Rotating before bounding: six Pauli strings on five qubits

Each site has a spin ½ with Pauli matrices X, Y, Z, and a string is a product of these. Enclose the lowest eigenvalue E₀ of
  (a) H = −X₅ + 2Z₁X₂ − 2Z₁Y₃ + 2Z₁X₅ − 4Z₁Z₂Y₅ + 2Y₂Z₃X₄
  (b) H = −3X₅ + Z₁X₂ + 3Z₁Y₃ + 2Z₁X₅ + 3Z₁Z₂Y₅ + Y₂Z₃X₄
  (c) H = −3X₅ + 2Z₁X₂ − Z₁Y₃ + 3Z₁X₅ − 3Z₁Z₂Y₅ − 2Y₂Z₃X₄

Bounds, including intermediate ones, are rounded outwards (lower ones down, upper ones up). Percentages come from the rounded numbers as printed.

(a) A sum Σ aP of mutually anticommuting strings squares to Σ a², so it is at least −√(Σ a²). Splitting the terms into such groups,
  2Z₁X₂ + 2Y₂Z₃X₄ − 4Z₁Z₂Y₅ ≥ −√(4 + 4 + 16) = −2√6
  −2Z₁Y₃ − X₅ + 2Z₁X₅ ≥ −5 (term by term)
and E₀ ≥ −5 − 2√6 ≥ −9.8990.

A unitary U = exp(iθG/2) keeps the spectrum but changes this bound, so G and θ can be chosen to improve it. A string P that anticommutes with G becomes U†PU = cP + i·sPG, where c = cos θ and s = sin θ. G = Z₂Z₅ with c = 0.96, s = −0.28 sends
  −X₅ → −0.96X₅ + 0.28Z₂Y₅, 2Z₁X₂ → 1.92Z₁X₂ − 0.56Z₁Y₂Z₅, 2Z₁X₅ → 1.92Z₁X₅ − 0.56Z₁Z₂Y₅, −4Z₁Z₂Y₅ → −3.84Z₁Z₂Y₅ − 1.12Z₁X₅, 2Y₂Z₃X₄ → 1.92Y₂Z₃X₄ + 0.56X₂Z₃X₄Z₅
and gives H′ = −0.96X₅ + 0.28Z₂Y₅ + 1.92Z₁X₂ − 0.56Z₁Y₂Z₅ − 2Z₁Y₃ + 0.8Z₁X₅ − 4.4Z₁Z₂Y₅ + 1.92Y₂Z₃X₄ + 0.56X₂Z₃X₄Z₅.

Grouping again,
  1.92Z₁X₂ + 1.92Y₂Z₃X₄ − 4.4Z₁Z₂Y₅ ≥ −5.171
  −2Z₁Y₃ + 0.56X₂Z₃X₄Z₅ ≥ −2.077
  −0.96X₅ − 0.56Z₁Y₂Z₅ ≥ −1.112
  0.8Z₁X₅ + 0.28Z₂Y₅ ≥ −0.848
so E₀ ≥ −9.208.

For an upper bound, use the original H and start from the uniform mixture with Z₁ = Y₃ = −1, X₂ = X₅ = 1. Apply U in turn for
  G = Y₂Y₅, c₁ = 4/5, s₁ = −3/5
  G = Z₁Z₂Z₃X₄, c₂ = 12/13, s₂ = −5/13
Only products of the fixed strings have nonzero means in the starting state, so ⟨X₅⟩ = c₁ = 4/5, ⟨Z₁X₂⟩ = −c₁c₂ = −48/65, ⟨Z₁Y₃⟩ = c₂ = 12/13, ⟨Z₁X₅⟩ = −c₁ = −4/5, ⟨Z₁Z₂Y₅⟩ = −s₁ = 3/5, ⟨Y₂Z₃X₄⟩ = c₁s₂ = −4/13. This gives ⟨H⟩ = −4/5 + 2·(−48/65) − 2·(12/13) + 2·(−4/5) − 4·(3/5) + 2·(−4/13) = −568/65 ≤ −8.7384.

Hence −9.208 ≤ E₀ ≤ −8.7384, a gap of 5.4% of the trial energy's depth below the spectrum's mean (at 0). Numerically (uncertified) E₀ ≈ −8.7707, so the lower bound has 93% of the slack.

(b) Grouping the terms,
  3Z₁Y₃ + Y₂Z₃X₄ ≥ −√(9 + 1) = −√10
  −3X₅ + 3Z₁Z₂Y₅ ≥ −√(9 + 9) = −3√2
  Z₁X₂ + 2Z₁X₅ ≥ −3 (term by term)
and E₀ ≥ −3 − 3√2 − √10 ≥ −10.4050.

G = Z₁Z₂Z₅ with c = 0.6, s = 0.8 sends
  −3X₅ → −1.8X₅ − 2.4Z₁Z₂Y₅, Z₁X₂ → 0.6Z₁X₂ + 0.8Y₂Z₅, 2Z₁X₅ → 1.2Z₁X₅ + 1.6Z₂Y₅, 3Z₁Z₂Y₅ → 1.8Z₁Z₂Y₅ − 2.4X₅, Y₂Z₃X₄ → 0.6Y₂Z₃X₄ − 0.8Z₁X₂Z₃X₄Z₅
and gives H′ = −4.2X₅ − 0.6Z₁Z₂Y₅ + 0.6Z₁X₂ + 0.8Y₂Z₅ + 3Z₁Y₃ + 1.2Z₁X₅ + 1.6Z₂Y₅ + 0.6Y₂Z₃X₄ − 0.8Z₁X₂Z₃X₄Z₅.

Grouping again,
  0.6Z₁X₂ − 0.6Z₁Z₂Y₅ ≥ −0.849
  3Z₁Y₃ + 0.6Y₂Z₃X₄ − 0.8Z₁X₂Z₃X₄Z₅ ≥ −3.163
  −4.2X₅ + 1.6Z₂Y₅ ≥ −4.495
  1.2Z₁X₅ + 0.8Y₂Z₅ ≥ −1.443
so E₀ ≥ −9.95.

For an upper bound, use the original H and start from the uniform mixture with Z₁ = −1, X₂ = Y₃ = X₅ = 1. Apply U in turn for
  G = Z₂Z₅, c₁ = 15/17, s₁ = −8/17
  G = Z₁Z₂Z₃X₄, c₂ = 40/41, s₂ = −9/41
Then ⟨X₅⟩ = c₁ = 15/17, ⟨Z₁X₂⟩ = −c₁c₂ = −600/697, ⟨Z₁Y₃⟩ = −c₂ = −40/41, ⟨Z₁X₅⟩ = −c₁ = −15/17, ⟨Z₁Z₂Y₅⟩ = s₁ = −8/17, ⟨Y₂Z₃X₄⟩ = c₁s₂ = −135/697. This gives ⟨H⟩ = −3·(15/17) − 600/697 + 3·(−40/41) + 2·(−15/17) + 3·(−8/17) − 135/697 = −402/41 ≤ −9.8048.

Hence −9.95 ≤ E₀ ≤ −9.8048, a gap of 1.5% of the trial energy's depth below the spectrum's mean (at 0). Numerically E₀ ≈ −9.8164, so the lower bound has 92% of the slack.

(c) Grouping the terms,
  2Z₁X₂ − 2Y₂Z₃X₄ ≥ −√(4 + 4) = −2√2
  3Z₁X₅ − 3Z₁Z₂Y₅ ≥ −√(9 + 9) = −3√2
  −Z₁Y₃ − 3X₅ ≥ −4 (term by term)
and E₀ ≥ −4 − 5√2 ≥ −11.0711.

G = Z₂Z₅ with c = 0.6, s = 0.8 sends
  −3X₅ → −1.8X₅ − 2.4Z₂Y₅, 2Z₁X₂ → 1.2Z₁X₂ + 1.6Z₁Y₂Z₅, 3Z₁X₅ → 1.8Z₁X₅ + 2.4Z₁Z₂Y₅, −3Z₁Z₂Y₅ → −1.8Z₁Z₂Y₅ + 2.4Z₁X₅, −2Y₂Z₃X₄ → −1.2Y₂Z₃X₄ + 1.6X₂Z₃X₄Z₅
and gives H′ = −1.8X₅ − 2.4Z₂Y₅ + 1.2Z₁X₂ + 1.6Z₁Y₂Z₅ − Z₁Y₃ + 4.2Z₁X₅ + 0.6Z₁Z₂Y₅ − 1.2Y₂Z₃X₄ + 1.6X₂Z₃X₄Z₅.

Grouping again,
  1.2Z₁X₂ − 1.2Y₂Z₃X₄ + 0.6Z₁Z₂Y₅ ≥ −1.8
  −Z₁Y₃ ≥ −1
  −1.8X₅ + 1.6Z₁Y₂Z₅ + 1.6X₂Z₃X₄Z₅ ≥ −2.892
  4.2Z₁X₅ − 2.4Z₂Y₅ ≥ −4.838
so E₀ ≥ −10.53.

For an upper bound, use the original H and start from the uniform mixture with Z₁ = Y₃ = −1, X₂ = X₅ = 1. Apply U in turn for
  G = Z₁Y₂X₃X₄, c₁ = 4/5, s₁ = −3/5
  G = Z₂Z₅, c₂ = 24/25, s₂ = 7/25
Then ⟨X₅⟩ = c₂ = 24/25, ⟨Z₁X₂⟩ = −c₁c₂ = −96/125, ⟨Z₁Y₃⟩ = c₁ = 4/5, ⟨Z₁X₅⟩ = −c₂ = −24/25, ⟨Z₁Z₂Y₅⟩ = s₂ = 7/25, ⟨Y₂Z₃X₄⟩ = −s₁c₂ = 72/125. This gives ⟨H⟩ = −3·(24/25) + 2·(−96/125) − 4/5 + 3·(−24/25) − 3·(7/25) − 2·(72/125) = −10.088.

Hence −10.53 ≤ E₀ ≤ −10.088, a gap of 4.4% of the trial energy's depth below the spectrum's mean (at 0). Numerically E₀ ≈ −10.1068, so the lower bound has 96% of the slack.